Five s and d bosons between the U(5) and O(6) limits: the lowest L = 4 level

In the interacting boson model of a nucleus, five bosons occupy one s and five d states. With n_d the number of d bosons, d̃_m = (−1)^m d_(−m) and T_k = [d† × d̃] coupled to rank k,
H = 20 n_d − Q·Q + 5 T₃·T₃, Q = d†s + s†d̃,
in units of the quadrupole strength. Bound E, the lowest energy with angular momentum L = 4.

After allowing for any numerical error, bounds are rounded outwards (lower ones down, upper ones up), and gaps come from the printed numbers. In the pair matrices, diagonal elements are rounded down, and the others away from zero.

Q is a generator of O(6), and Q·Q = σ(σ + 4) − τ(τ + 3) in the labels of O(6) and O(5). Also T₃·T₃ = τ(τ + 3)/2 − L(L + 1)/10. So at L = 4, H = f − σ(σ + 4), with f = 20 n_d + 3.5 τ(τ + 3) − 10, and E is at least the sum of the parts' minima. This L allows τ = 2, 3, 4, 5 with n_d = τ, τ + 2, …, and f is least at n_d = 2, τ = 2. With σ ≤ 5, E ≥ 65 − 45 ≥ 20.00. The two parts both conserve τ, and together are tridiagonal in n_d, since σ(σ + 4) = 5·9 − P†P with P = d̃·d̃ − s². At τ = 2 the diagonal is (26, 78) and the off-diagonal −(√108), with no eigenvalue below 23.99. Next, τ = 3 has none below 69.27, τ = 4 none below 123.00 and τ = 5 none below 185.00. So E ≥ 23.99, which is sharp up to rounding, as these matrices are all of H.

H is also a sum over 10 pairs, once one-body terms are shared among 4 partners. On the pair states (s², d²) of spin 0, (sd, d²) of spin 2 and d² of spin 4, the pair Hamiltonian, rounded so that its lowest eigenvalues can only fall, is [−2.5, −4.4722; −4.4722, −1], [3.25, 0; 0, 21] and 14, with lowest eigenvalues ≥ −6.2847, 3.25 and 14. So E ≥ 10·(−6.2847) ≥ −62.85. Fixing ⟨L·L⟩ = 20 gives −4.56.

Squares of one-body operators can't be negative, so they can be subtracted from H first, as can any multiple of L·L − 20, which vanishes in this sector. The best choice, rounded, is O₁†·O₁ + 1.43 (L·L − 20), with O₁ = −0.4 d†s + 1.6 s†d̃. The pair matrices become [−0.04, −1.61; −1.61, 13.45], [0.405, 0; 0, 26.87] and −0.15, with lowest eigenvalues ≥ −0.2295, 0.405 and −0.15. So E ≥ 10·(−0.2295) ≥ −2.30. Unrounded, the bound is −2.11. Reoptimized, it falls to −4.56 without the squares of rank 2, while any other one kind can be left out to these digits.

The lowest L = 4 states of the three symmetry limits, and diagonalization (16 states), give upper bounds. The relaxations' moments are uncertified.
source | bound on E | ⟨n_d⟩ | ⟨n_d²⟩ | ⟨Q·Q⟩ | ⟨T₃·T₃⟩
U(5) vibrator | ≤ 26.01 | 2.00 | 4.00 | 29.00 | 3.00
O(6) γ-soft rotor | ≤ 30.01 | 2.50 | 7.00 | 35.00 | 3.00
SU(3) rotor | ≤ 62.07 | 3.33 | 12.06 | 29.13 | 4.90
diagonalization | ≤ 24.01 | 2.07 | 4.43 | 32.43 | 3.00
with squares (30 ms) | ≥ −2.11 | 1.03 | 5.13 | 29.93 | 1.46
pairs and L·L (20 ms) | ≥ −4.56 | 1.36 | 6.80 | 36.56 | 0.96
So 23.99 ≤ E ≤ 24.01, with the lower bound from the tridiagonal matrices. Relative to the quadrupole energy 32.43, the gaps are 12% for the separate Casimirs, 88% for pairs with ⟨L·L⟩ fixed and 81% with squares. Those last two fix only the mean of L·L, and mixing 2/11 of the true L = 10 level into the L = 0 one meets that at the energy (2/11)·140.00 + (9/11)·(−30.09) ≈ 0.84, which no positivity condition could exclude.

Two lower bounds and the upper bound, for even L up to 8:
L | tridiagonal | with squares | E ≤
0 | −30.10 | −30.14 | −30.09
2 | −5.59 | −21.84 | −5.58
4 | 23.99 | −2.11 | 24.01
6 | 58.27 | 30.96 | 58.28
8 | 97.00 | 78.96 | 97.01
E(2) − E(0) lies between 24.50 and 24.52, and the ratio [E(4) − E(0)]/[E(2) − E(0)] between 2.20 and 2.21, which excludes a harmonic vibrator's 2 and a rigid rotor's 10/3.